Thermal correlation of the spin-½ anisotropic XY ferromagnet in a field on the triangular lattice at T = 20

The infinite triangular lattice has a site at each integer (x,y). Bonds join sites that differ by (1,0), (0,1) or (1,−1). Each site has Pauli matrices X, Y, Z, and H is the sum of −2 XᵢXⱼ − YᵢYⱼ over bonds and −Zᵢ over sites. Bound ⟨X₁X₂⟩, where spin 1 is on the site at (0,0) and spin 2 is on the site at (1,0), in any equilibrium state at temperature T = 20 that has all of H's symmetries.

Bounds are rounded outwards (lower ones down, upper ones up), unless marked "about". Gaps come from the printed numbers.

In equilibrium no local operator a can lower the free energy, which gives the energy–entropy balance ⟨a†[H,a]⟩/T ≥ ⟨a†a⟩ ln(⟨a†a⟩/⟨aa†⟩). The right side is convex, and so at least its tangent (1 + t)⟨a†a⟩ − c⟨aa†⟩ whenever c ≥ eᵗ.

Number the nearby sites 3 = (−1,0), 4 = (0,1), 5 = (0,−1), 6 = (1,−1), 7 = (−1,1), 8 = (2,0), 9 = (1,1), 10 = (2,−1). Then [H, X₁] = 2iZ₁Y₂ + 2iZ₁Y₃ + 2iZ₁Y₄ + 2iZ₁Y₅ + 2iZ₁Y₆ + 2iZ₁Y₇ − 2iY₁ and [H, Z₁] = 4iY₁X₂ + 4iY₁X₃ − 2iX₁Y₂ − 2iX₁Y₃ + 4iY₁X₄ + 4iY₁X₅ − 2iX₁Y₄ − 2iX₁Y₅ + 4iY₁X₆ + 4iY₁X₇ − 2iX₁Y₆ − 2iX₁Y₇, and so on. Symmetry, with complex conjugation, reduces the averages needed below to m₁ = ⟨X₁X₂⟩, m₂ = ⟨Z₁⟩, m₃ = ⟨Y₁Y₂⟩, m₄ = ⟨X₂X₃⟩, m₅ = ⟨X₂X₅⟩, m₆ = ⟨Z₁Z₂⟩, m₇ = ⟨Y₂Y₃⟩ and m₈ = ⟨Y₂Y₅⟩. Each inequality is scaled to whole numbers.

For a lower bound:
a = −iY₂ has ⟨a†a⟩ = 1, ⟨aa†⟩ = 1 and ⟨a†[H,a]⟩ = 24m₁ + 2m₂, and with t = 0, c = 1 gives 12m₁ + m₂ ≥ 0.
a = X₂ − iY₂ has ⟨a†a⟩ = 2 + 2m₂, ⟨aa†⟩ = 2 − 2m₂ and ⟨a†[H,a]⟩ = 4 + 24m₁ + 4m₂ + 12m₃, and with t = 1/4, c = 9/7 gives 19 + 84m₁ − 341m₂ + 42m₃ ≥ 0.
Added with weights 303, 1, these make 19 + 3720m₁ − 38m₂ + 42m₃ ≥ 0. As no m exceeds 1 in size, m₁ ≥ −33/1240, about −0.027.

For an upper bound:
a = −Y₁Y₂ − Z₁Z₂ has ⟨a†a⟩ = 2 − 2m₁, ⟨aa†⟩ = 2 − 2m₁ and ⟨a†[H,a]⟩ = 48m₁ + 4m₂ + 20m₃ − 16m₄ − 32m₅, and with t = 0, c = 1 gives 12m₁ + m₂ + 5m₃ − 4m₄ − 8m₅ ≥ 0.
a = X₁X₂ + Y₁Y₂ + Z₁Z₂ has ⟨a†a⟩ = 3 − 2m₁ − 2m₃ − 2m₆, ⟨aa†⟩ = 3 − 2m₁ − 2m₃ − 2m₆ and ⟨a†[H,a]⟩ = 48m₁ + 24m₃ − 16m₄ − 32m₅ − 8m₇ − 16m₈, and with t = 0, c = 1 gives 6m₁ + 3m₃ − 2m₄ − 4m₅ − m₇ − 2m₈ ≥ 0.
a = Z₂ + iX₁Y₂ − iY₁X₂ − Z₁ has ⟨a†a⟩ = 4 + 4m₁ + 4m₃ − 4m₆, ⟨aa†⟩ = 4 − 4m₁ − 4m₃ − 4m₆ and ⟨a†[H,a]⟩ = 24 + 136m₁ + 80m₃ + 16m₄ + 32m₅ − 24m₆ + 8m₇ + 16m₈, and with t = 1, c = 11/4 gives 21 − 61m₁ − 75m₃ + 4m₄ + 8m₅ − 21m₆ + 2m₇ + 4m₈ ≥ 0.
a = −iY₂ − X₁Z₂ − iY₁ − Z₁X₂ has ⟨a†a⟩ = 4 + 4m₁ + 4m₃ − 4m₆, ⟨aa†⟩ = 4 − 4m₁ + 4m₃ + 4m₆ and ⟨a†[H,a]⟩ = 16 + 128m₁ + 72m₃ + 16m₄ + 32m₅ − 16m₆ + 8m₇ + 16m₈, and with t = 1, c = 11/4 gives 19 − 63m₁ + 33m₃ + 4m₄ + 8m₅ + 91m₆ + 2m₇ + 4m₈ ≥ 0.
a = −iY₂ − X₁Z₂ + iY₁ + Z₁X₂ has ⟨a†a⟩ = 4 + 4m₁ − 4m₃ + 4m₆, ⟨aa†⟩ = 4 − 4m₁ − 4m₃ − 4m₆ and ⟨a†[H,a]⟩ = 16 + 128m₁ + 16m₂ + 8m₃ + 16m₄ + 32m₅ + 16m₆ − 8m₇ − 16m₈, and with t = 1, c = 11/4 gives 19 − 63m₁ + 4m₂ − 13m₃ + 4m₄ + 8m₅ − 91m₆ − 2m₇ − 4m₈ ≥ 0.
Added with weights 16, 10, 4, 9, 8, these make 407 − 1063m₁ + 48m₂ + 3m₃ + 7m₆ ≥ 0. As no m exceeds 1 in size, m₁ ≤ 465/1063, about 0.437.

Imposing this for every a on k connected sites, at 12 equally spaced t up to ±0.55, with stationarity and positive density matrices on k + 1 sites, is a semidefinite program. Gaps are relative to the last interval's midpoint, 0.187.
k | shapes of k sites | unknown averages | m₁ ≥ | m₁ ≤ | gap | time
1 | 1 | 4 | −0.006 | 1.000 | 538% | 0.07 s
2 | 1 | 23 | 0.038 | 0.391 | 189% | 0.2 s
3 | 3 | 168 | 0.067 | 0.306 | 128% | 4 s

At k = 3, the range is [−0.334, 0.992] without the balance inequalities, [0.066, 0.988] with only the negative t, [0.061, 0.306] with only the positive t, and [0.066, 0.347] with four t up to ±0.45. Leaving out stationarity gives [0.066, 0.309]. At other temperatures, with the t spaced to suit, it is [0.023, 0.032] at T = 80, [0.043, 0.081] at T = 40, [0.077, 0.989] at T = 10 and [0.071, 0.990] at T = 5.